A strict-correlation bound on the ground state of two electrons hopping on 8 sites of a kagome lattice

A finite lattice model has two spin-polarized electrons, at most one per site. Along two unit vectors at 60°, the sites are A (0,0), B (2,0), C (0,1), D (1,1), E (2,1), F (0,2), G (2,2), H (2,3):

  A   B
   C D E
    F   G
         H

The softened Coulomb pair energy 120/√(r² + 1) is rounded to w = 85, 60, 54, 42, 38, 33, 27 at squared distances r² = 1, 3, 4, 7, 9, 12, 19. An attraction −w to E (−120 on the site itself) gives the rounded site energies v = A −42, B −85, C −54, D −85, E −120, F −60, G −85, H −54. With n_i counting the particles on site i, the Hamiltonian is Ĥ = T + Σ v_i n_i + W, where W is the total repulsion and T hops with amplitude −t = −30 along the bonds AC, BD, BE, CD, CF, DE, DF, EG, GH. E₀ is its lowest eigenvalue.

Bounds are rounded outwards (lower ones down, upper ones up). Gaps come from the printed numbers.

The pair energies are
   B  C  D  E  F  G  H
A 54 85 60 42 54 33 27
B    60 85 85 54 54 38
C       85 54 85 42 33
D          85 85 60 42
E             60 85 54
F                54 42
G                   85

Upper bounds. Without hopping, a best configuration (list of occupied sites) is AE, with repulsion 42 and site energy −162, so E₀ ≤ −120. A trial vector from diagonalizing 28 states gives E₀ ≤ −230.82, with ⟨n⟩ = A 0.06, B 0.15, C 0.29, D 0.34, E 0.50, F 0.21, G 0.35, H 0.10. Gaps are relative to the 110.82 that hopping gains.

Lower bounds. For any potential u, Ĥ = (T + Σ (v_i + u_i) n_i) + (W − Σ u_i n_i). The first part describes free fermions, and is at least the sum of its lowest filled levels, which are rounded down here. The second is classical, and is at least its minimum over the 28 configurations.
1. Take u = 0. The filled levels sum to −171.78 − 121.96 = −293.74. The classical minimum is 27, at AH. So E₀ ≥ −266.74 (gap 32%).
2. Take u = −v, which leaves bare hopping. The filled levels sum to −80.88 − 46.12 = −127.00. The classical minimum is 42 − 162 = −120, at AE (tied with BE, CE, DE, EF, EG and EH). So E₀ ≥ −247.00 (gap 15%).
3. Take the mean field of the trial occupations, Σ_{j≠i} w_ij ⟨n_j⟩, rounded and shifted: u = (3, 29, 9, 30, 11, 21, 8, 0). The filled levels sum to −154.24 − 108.00 = −262.24. The classical minimum is 54 − 50 = 4, at BF. So E₀ ≥ −258.24 (gap 25%).
4. Maximize over u, which is Kohn–Sham theory with the strictly correlated functional, and round: u = (0, 28, 12, 34, 34, 18, 18, 0). The filled levels sum to −141.86 − 103.02 = −244.88. The classical minimum is 42 − 34 = 8, at AE (tied with BF, BG, CE, DG, DH and EF). So E₀ ≥ −236.88 (gap 5.5%).

Before u is rounded, mixtures of the free ground states and of the classical minima share one density, A 0.06, B 0.16, C 0.27, D 0.35, E 0.49, F 0.20, G 0.36, H 0.11 (uncertified). The determinant of the filled levels is itself a trial state, with energy at most −230.2. The gap of 6.06 has two sources: the trial vector lies 0.54 above step 4's sum of levels and 5.52 above its classical minimum. Eight of the vector's likeliest configurations are
configuration | repulsion W | Σu | W − Σu above its minimum | probability
CE | 54 | 46 | 0 | 0.153
DG | 60 | 52 | 0 | 0.130
DE | 85 | 68 | 9 | 0.129
EF | 60 | 52 | 0 | 0.114
CG | 42 | 30 | 4 | 0.073
FG | 54 | 36 | 10 | 0.053
BG | 54 | 46 | 0 | 0.044
EG | 85 | 52 | 25 | 0.038

Changing the hopping, with u optimized anew and each gap relative to that hopping's gain:
t | E₀ ≥, with u = 0 | E₀ ≥, best u | E₀ ≤ | gap
2 | −180.3 | −126.15 | −125.02 | 23%
5 | −185.0 | −136.67 | −134.03 | 19%
15 | −211.3 | −175.77 | −170.52 | 10%
30 | −266.8 | −236.88 | −230.82 | 5.5%
50 | −347.8 | −319.97 | −313.72 | 3.2%
200 | −978.6 | −952.80 | −946.13 | 0.81%